A Peierls distortion of the extended Hubbard model on a chain with four-rings and eight sites per cell at n = 1

Spin-½ electrons move on an infinite one-dimensional lattice with sites A, B, C, D, E, F, G and L in each cell. Each cell's bonds, with the far end's cell offset in brackets, are of four types:
  α: A–C, E–G
  β: A–D, B–C, E–L, F–G
  γ: B–D, F–L
  δ: B–F, D–L, F–B(1), L–D(1)
Coordination numbers are 2 for A, C, E and G, and 4 for B, D, F and L.

  H = Σ_bonds [−t T_ij + V q_i q_j] + Σ_sites (U/2) q_i²,

with T_ij = Σ_σ (c†_iσ c_jσ + h.c.) and q_i = n_i − 1. Here t = 1, V = 3 and U = 1. There is n = 1 electron per site, and e is the ground-state energy per site. A static distortion multiplies t by 1 + u on B–F and L–D(1), and by 1 − u on D–L and F–B(1), at an elastic cost Ku² per site, with |u| ≤ 1. For which K does the minimum of Φ = e(u) + Ku² provably lie at u ≠ 0, and where?

Bounds on e, Φ and |u| are rounded outwards (lower ones down, upper ones up), and the limits on K down. Gaps come from the printed numbers.

Lower bounds come from Anderson's argument. In a symmetry-averaged state equivalent terms have equal means, so one cell of H has the same mean as any cluster operator h with the same total coefficient for each type of term. That mean is at least the lowest level of h over all particle numbers, or the sum of these if several clusters share h. The equivalent sites are A ~ C ~ E ~ G and B ~ D ~ F ~ L. At u ≠ 0 only the symmetries that keep the distortion count, so some types split. The coefficients are optimized on the sites A0 B0 C0 D0 (I) and B0 F0 G0 B1 (II), and then on B0 D0 E0 F0 G0 L0 B1 D1, there with T_ij and S_i·S_j allowed on further pairs (S_i the spin at i), in 7 s a point. Sites are named by position, so B1 is site B of cell 1. Upper bounds are from matrix-product states of bond dimension up to 56. The gap between the two is given relative to the energy 4.2054 that the undistorted trial state gains over uncorrelated sites, filled at random so as to minimize just the on-site terms. These have energy 0.

At u = 0, with sites numbered from 1 as listed, the coefficients on four sites round to
  h on I = −2 T_13 − 2.66(T_14 + T_23)/2 − 2 T_24 − 0.79(q_1² + q_3²)/2 + 0.55(q_2² + q_4²)/2 + 6 q_1 q_3 + 8.29(q_1 q_4 + q_2 q_3)/2 + 6 q_2 q_4.
  h on II = −1.34 T_23 − 4(T_12 + T_24)/2 + 2.79 q_3² + 10.39(q_1² + q_4²)/2 − 8.94 q_2² + 3.71 q_2 q_3 + 12(q_1 q_2 + q_2 q_4)/2.
With 0, 1, 2, … electrons the lowest levels are about 20.05, 6.59, −4.79, −12.95, −22.082, −12.95, −4.79, 6.59, 20.05 on I; 19.95, 7.32, −12.477, −12.11, −12.484, −12.11, −12.477, 7.32, 19.95 on II. The proved minima give e ≥ [−22.0820 − 12.4838]/8 ≥ −4.3208. A separate certificate, not shown, has less rounded coefficients, and its own minima over all particle numbers give −4.3199.

At u = 0.5, the coefficients on four sites round to
  h on I = −2 T_13 − 2.59(T_14 + T_23)/2 − 2 T_24 + 0.06(q_1² + q_3²)/2 + 1.64(q_2² + q_4²)/2 + 6 q_1 q_3 + 8.64(q_1 q_4 + q_2 q_3)/2 + 6 q_2 q_4.
  h on II = −1.41 T_23 − 3 T_12 − T_24 + 1.94 q_3² + 4.92 q_1² − 9.98 q_2² + 5.42 q_4² + 3.36 q_2 q_3 + 6 q_1 q_2 + 6 q_2 q_4.
The levels are about 22.34, 8.24, −3.44, −11.76, −20.543, −11.76, −3.44, 8.24, 22.34 on I; 17.66, 5.20, −14.228, −14.230, −14.228, −14.230, −14.228, 5.20, 17.66 on II. The proved minima give e ≥ [−20.5431 − 14.2304]/8 ≥ −4.3467. A separate certificate with less rounded coefficients gives −4.3464.

The table's other lower bounds, including all those on 8 sites, come from separate certificates that are not shown. Unless stated otherwise, what follows uses the better lower bound in each row.
u | lower bound, 4 sites | lower bound, 8 sites | upper bound | gap
0 | −4.3199 | −4.2069 | −4.2054 | 0.036%
0.1 | −4.3210 | −4.2074 | – | –
0.2 | −4.3243 | −4.2089 | −4.2074 | 0.036%
0.3 | −4.3297 | −4.2114 | −4.2099 | 0.036%
0.4 | −4.3371 | −4.2149 | −4.2134 | 0.036%
0.5 | −4.3464 | −4.2194 | −4.2179 | 0.036%
0.6 | −4.3578 | −4.2250 | −4.2234 | 0.038%
0.8 | −4.3861 | −4.2390 | −4.2375 | 0.036%
1 | −4.4216 | −4.2571 | – | –

The lattice distorts if some trial state has Φ below the lower bound at u = 0:
  u = 0.2: (−4.2069 + 4.2074)/0.2² proves it for K < 0.012
  u = 0.3: (−4.2069 + 4.2099)/0.3² proves it for K < 0.033
  u = 0.4: (−4.2069 + 4.2134)/0.4² proves it for K < 0.040
  u = 0.5: (−4.2069 + 4.2179)/0.5² proves it for K < 0.044
  u = 0.6: (−4.2069 + 4.2234)/0.6² proves it for K < 0.045
  u = 0.8: (−4.2069 + 4.2375)/0.8² proves it for K < 0.047
So u ≠ 0 for every K < 0.047. The bound from four sites would prove nothing. If the trial energy at u = 0 were exact, the limit would be 0.050.

A symmetry reverses u, and e is concave in u since H is linear in it. So between grid points e lies above the chords of the lower bounds. At K = 0.038 the best trial state has Φ ≤ −4.2375 + 0.038 × 0.8² ≤ −4.2131.
range of u | slope of the chord | Φ is at least | verdict
0 to 0.1 | −0.005 | −4.2071 | excluded
0.1 to 0.2 | −0.015 | −4.2074 | excluded
0.2 to 0.3 | −0.025 | −4.2080 | excluded
0.3 to 0.4 | −0.035 | −4.2089 | excluded
0.4 to 0.5 | −0.045 | −4.2099 | excluded
0.5 to 0.6 | −0.056 | −4.2114 | excluded
0.6 to 0.8 | −0.07 | −4.2147 | possible
0.8 to 1 | −0.0905 | −4.2191 | possible
Solving for the crossings, and rounding outwards, leaves 0.68 ≤ |u| ≤ 1.

At K = 0.026, u = 0.8 gives Φ ≤ −4.2208, which leaves 0.74 ≤ |u| ≤ 1. At K = 0.08, u = 0 gives Φ ≤ −4.2054, which leaves |u| ≤ 0.24. At K = 0.2, u = 0 gives Φ ≤ −4.2054, which leaves |u| ≤ 0.1.